A one-dimensional mixture of three Bose gases with contact repulsion

Spinless particles fill an infinite line, with ħ = 1, total density 1 and pair potentials λc δ(x − x′). We bound the ground-state energy per particle, E, at λ = 0.05, 0.1, 0.5 and 10.

Species | Density | Mass | c with A | c with B | c with C
A (boson) | 0.6 | 1 | 6 | 2 | 4
B (boson) | 0.3 | 1 | 2 | 2 | 2
C (boson) | 0.1 | 1 | 4 | 2 | 4

Bounds on E and e(γ) are rounded outwards (lower ones down, upper ones up). Gaps come from the printed numbers.

A Lieb–Liniger gas of density n, inverse mass μ and coupling g has the energy density μn³e(γ)/2, with γ = g/(μn). Here e rises from γ at weak coupling to π²/3, and is enclosed from its integral equation, at the unrounded γ. The lowest state of any symmetry is bosonic, so this is a lower bound for any set of species that share μ and g. Split H into such pieces, where the μ's of those that hold a species add to at most its 1/mass, and the g's of those that hold a pair to at most its λc. The pieces' energies add to a lower bound.

λ | Piece | n | μ | g | γ | e(γ) ≥ | Energy
0.05 | ABC | 1 | 0.46 | 0.1 | 0.217 | 0.1774 | 0.04080
0.05 | AC | 0.7 | 0.3 | 0.1 | 0.476 | 0.3512 | 0.01807
0.05 | A | 0.6 | 0.24 | 0.1 | 0.694 | 0.4796 | 0.01243
So E ≥ 0.0713.
0.1 | ABC | 1 | 0.45 | 0.2 | 0.444 | 0.3313 | 0.07454
0.1 | AC | 0.7 | 0.3 | 0.2 | 0.952 | 0.6156 | 0.03167
0.1 | A | 0.6 | 0.25 | 0.2 | 1.33 | 0.7923 | 0.02139
So E ≥ 0.1276.
0.5 | ABC | 1 | 0.53 | 1 | 1.89 | 1.010 | 0.2677
0.5 | AC | 0.7 | 0.29 | 1 | 4.93 | 1.756 | 0.0873
0.5 | A | 0.6 | 0.18 | 1 | 9.26 | 2.255 | 0.0438
So E ≥ 0.398.
10 | ABC | 1 | 1 | 20 | 20.0 | 2.724 | 1.3620
So E ≥ 1.362. Unused coupling: AA 40, AC 20, CC 20.

From above, a group of species shares one Lieb–Liniger wavefunction, with μ averaged over its particles and g over its pairs. Groups that overlap are independent, and add the mean field λc n n′ for each two of their species. Separate domains divide the line; n is then the density inside one, and its energy is weighted by its share.

λ | Group | Domain (share) | n | μ | g | γ | e(γ) ≤ | Energy
0.05 | AC | 1 (1) | 0.7 | 1 | 67/245 | 0.391 | 0.2969 | 0.05092
0.05 | B | 1 (1) | 0.3 | 1 | 0.1 | 0.333 | 0.2589 | 0.00350
Mean field adds 0.02100, so E ≤ 0.0755.
0.1 | AC | 1 (1) | 0.7 | 1 | 134/245 | 0.781 | 0.5272 | 0.09041
0.1 | B | 1 (1) | 0.3 | 1 | 0.2 | 0.667 | 0.4641 | 0.00627
Mean field adds 0.04200, so E ≤ 0.1387.
0.5 | AC | 1 (1) | 0.7 | 1 | 134/49 | 3.91 | 1.566 | 0.2686
0.5 | B | 1 (1) | 0.3 | 1 | 1 | 3.33 | 1.436 | 0.0194
Mean field adds 0.2100, so E ≤ 0.498.
10 | A | 1 (0.61) | 60/61 | 1 | 60 | 61.0 | 3.0846 | 0.8953
10 | BC | 2 (0.39) | 40/39 | 1 | 21.25 | 20.7 | 2.7411 | 0.5767
So E ≤ 1.472.

Method | λ = 0.05 | λ = 0.1 | λ = 0.5 | λ = 10
E ≥, pieces of one species (0.02 s per λ) | 0.0435 | 0.0760 | 0.211 | 0.385
E ≥, pieces of up to two species (0.05 s) | 0.0683 | 0.1215 | 0.367 | 1.012
E ≥, pieces of up to three species (0.08 s) | 0.0713 | 0.1276 | 0.398 | 1.362
E ≤, all independent | 0.0766 | 0.1421 | 0.542 | 6.986
E ≤, one group | 0.0768 | 0.1417 | 0.499 | 1.482
E ≤, all apart | 0.0879 | 0.1599 | 0.532 | 1.480
E ≤, best grouping | 0.0755 | 0.1387 | 0.498 | 1.472
best gap/upper bound | 5.6% | 8.0% | 20% | 7.5%